Bounds on the magnetization curve of the mixed-spin (1, 3/2) Heisenberg antiferromagnet on the triangular kagome lattice, J = (1, 1/3)

Spins 1 (A sites) and 3/2 (B sites) sit on the infinite triangular kagome lattice (a kagome lattice with a small triangle set into each triangle). Its 2D cell has nine sites (A1 to A3, B1 to B6), and B5(0,−1) is B5 shifted by (0,−1) cells. Each cell's 18 bonds form two symmetry classes:
class 1, J₁ = 1: A1–B1, A1–B3, A1–B5(0,−1), A1–B6(0,−1), A2–B1, A2–B2, A2–B4, A2–B5, A3–B2, A3–B3, A3–B4(−1,0), A3–B6(−1,0) (making a connected net)
class 2, J₂ = 1/3: B1–B2, B1–B3, B2–B3, B4–B5, B4–B6, B5–B6 (making triangles)
H = Σ J Sᵢ·Sⱼ − h Σ Sᶻᵢ counts each bond once, with ħ = 1. Bound the ground-state energy per site e at every h ≥ 0, and the field h* at which all spins become polarized.

Decimal bounds and ranges are rounded outwards (lower ends down, upper ends up). Gaps come from the rounded bounds.

Let c₁, c₂ be the mean of ⟨S·S⟩ over each class, and m that of ⟨Sᶻ⟩, which by site letter is m = (1/3)m(A) + (2/3)m(B). Then e = (4/3)c₁ + (2/9)c₂ − hm. A piece with total spin T has Tᶻ ≤ T, so any rising line under its levels, plotted against T, is an operator inequality in Tᶻ. Averaged over the piece's symmetry copies, it holds for these means in any state. S₁, S₂, … are a piece's spins as listed, and a sum of spins shares its letter with its quantum number.

The bond A1–B1 has levels −5/2, −1, 3/2 at T = 1/2, 3/2, 5/2, so c₁ ≥ max[−5/2, (3/2)m(A) + (3/2)m(B) − 13/4, (5/2)m(A) + (5/2)m(B) − 19/4].
The bond B1–B2 has levels −15/4, −11/4, −3/4, 9/4 at T = 0, 1, 2, 3, so c₂ ≥ max[−15/4, 2m(B) − 15/4, 4m(B) − 19/4, 6m(B) − 27/4].
(a) On the triangle {A2, B1, B2}, T = S₁+S₂+S₃ gives S₁·S₂ + S₁·S₃ + S₂·S₃ = (1/2)T(T+1) − 19/4. Its lowest level for each T is −19/4, −15/4, −7/4, 5/4, 21/4 at T = 0, 1, 2, 3, 4, and Tᶻ averages to m(A) + 2m(B). So
  2c₁ + c₂ ≥ max[−19/4, m(A) + 2m(B) − 19/4, 2m(A) + 4m(B) − 23/4, 3m(A) + 6m(B) − 31/4, 4m(A) + 8m(B) − 43/4].
(b) On the bow tie {A1, B1, B3, B5(0,−1), B6(0,−1)}, K = S₂+S₃, L = S₄+S₅, M = K+L and T = S₁+M give 3S₁·M + S₄·S₅ + S₂·S₃ = (3/2)T(T+1) − (3/2)M(M+1) + (1/2)L(L+1) + (1/2)K(K+1) − 21/2. Its lowest level for each T is −25/2, −29/2, −31/2, −33/2, −33/2, −33/2, 3/2, 45/2 at T = 0, 1, 2, 3, 4, 5, 6, 7, and Tᶻ averages to m(A) + 4m(B). So
  12c₁ + 2c₂ ≥ max[−33/2, 18m(A) + 72m(B) − 213/2, 21m(A) + 84m(B) − 249/2].

Minimizing e under these, with c₁ ≤ 3/2, c₂ ≤ 9/4, |m(A)| ≤ 1 and |m(B)| ≤ 3/2, gives a broken line:
h | optimal c₁, c₂ | optimal m(A), m(B) | e ≥
0 to 6 | −7/4, 9/4 | −1/6, 7/6 | −11/6 − (13/18)h
6 to 8 | −1/2, 9/4 | 2/5, 13/10 | −1/6 − h
above 8 | 3/2, 9/4 | 1, 3/2 | 5/2 − (4/3)h
As e is concave in h, and its slope is at least −4/3, only the corners need proof, each by a positive combination of the inequalities:
  h = 0: e = (2/9)(6c₁ + c₂) ≥ −11/6
  h = 6: e = (4/9)(−c₂) + (2/3)(2c₁ + c₂ − 3m(A) − 6m(B)) ≥ −1 − 31/6 = −37/6
  h = 8: e = (4/9)(−c₂) + (2/3)(2c₁ + c₂ − 4m(A) − 8m(B)) ≥ −1 − 43/6 = −49/6

Trial states give upper bounds. In the cone state the spins have azimuth 0° at A1, 0° at A2, 0° at A3, 180° at B1, 180° at B2, 180° at B3, 180° at B4, 180° at B5, 180° at B6 in every cell, and one polar angle θ. So e ≤ −(3/2) sin²θ + (5/2) cos²θ − (4/3)h cos θ, which is least at cos θ = (1/6)h, up to 1.
State 1 has A1, A2 and A3 down and the rest up: c₁ = −3/2, c₂ = 9/4 and m = 2/3, so e ≤ −3/2 − (2/3)h.
State 2 has all spins up: c₁ = 3/2, c₂ = 9/4 and m = 4/3, so e ≤ 5/2 − (4/3)h.

The pieces are added one at a time below. Gaps are relative to 1.500, the size of the trial energy at h = 0. The last column is what the inequalities allow once e is at most the trial energy, before that is rounded.
h | e ≥ from bonds | with (a) | with (b) | e ≤ | gap | m over its saturated value
0 | −4.167 | −3.278 | −1.834 | −1.500 (state 1) | 22% | ≤ 0.59
2 | −4.612 | −3.834 | −3.278 | −2.833 (state 1) | 30% | 0.37 to 0.63
4 | −5.500 | −4.834 | −4.723 | −4.166 (state 1) | 37% | 0.43 to 0.75
6 | −6.834 | −6.167 | −6.167 | −5.500 (state 2) | 44% | 0.45 to 1.00

Above h = 8 the lower bound equals the polarized state's energy, so h* ≤ 8. The cone is lower than that state up to h = 6. Small tilts εu, with u = 3, 3, 3, −1, −1, −1, −1, −1, −1 on A1, A2, A3, B1, B2, B3, B4, B5, B6, do better. As Σ(uᵢ − uⱼ)² is 192 and 0 by class, they change a cell's energy by ε²/2 times hΣSᵢuᵢ² − ΣJSᵢSⱼ(uᵢ − uⱼ)² = 36h − 288, which is negative for h < 8. So h* = 8 exactly.